Onsager's bound for 45 line charges in an anisotropic harmonic trap

45 classical line charges (or point vortices) move in a plane: 30 of kind A (charge q = 1) and 15 of kind B (charge q = 3). A pair at distance r has the energy −qq′ ln r, and the trap gives each particle q(x² + 2y²)/2. Enclose the lowest energy E₀.

Bounds are rounded outwards (lower ones down, upper ones up). Gaps come from the printed bounds.

Onsager's idea is to smear each charge over a disc of radius a. By Newton's theorem that can only lower the repulsions, and it adds the self-energy q²(1/8 − ½ ln a). The result is a charged fluid, whose energy is convex in its density, so it can't lie below the fluid's equilibrium.

The fluid. A uniform ellipse with charge Q = 75 and semi-axes X, Y has the inner field 2Q(x/X, y/Y)/(X + Y). To cancel the trap it needs X(X + Y) = 150 and Y(X + Y) = 75. So (X + Y)² = 225, X = 10 and Y = 5. Its energy is Q²[3/8 − ½ ln((X + Y)/2)] = 5625[3/8 − ¼ ln(225/4)] = −3557.53975.

Smearing also raises a particle's trap energy by (3/8)qa². The two costs are least at a² = (2/3)q, when the disc has the fluid's density, and then total q²(3/8 − ½ ln a). The table uses the unrounded a.
kind | a | cost each | cost in all
A | 0.8165 | 0.4763663 | 14.29099
B | 1.4142 | 1.8154188 | 27.23128
Subtracting 41.52227 gives E₀ ≥ −3599.063.

The best of 300 numerical descents gives −3599.063 ≤ E₀ ≤ −3598.637. Smearing adds 27.50 to each of its second moments Σqx², which the table compares with the fluid's.
axis | fluid's edge | farthest particle | fluid's moment | crystal's | smeared crystal's
x | 10.00 | 9.39 | 1875 | 1848 | 1876
y | 5.00 | 4.30 | 468.8 | 440.8 | 468.3

Overlapping discs account for 13.0% of the gap (uncertified, from unrounded values): 26 AA pairs within 1.63, the closest at 1.34 (3.3%); 49 AB pairs within 2.23, the closest at 1.92 (7.9%) and 13 BB pairs within 2.83, the closest at 2.58 (1.8%). The rest is the smeared crystal's energy above the fluid's. Relative to Σq² = 165, the gap is 0.26%. Other shapes, each at its best size, do no better:
smearing | lower bound | gap
hollow rings | −3607.03 | 5.1%
Gaussian clouds | −3602.25 | 2.2%
discs of one radius, 1.211 | −3603.62 | 3.0%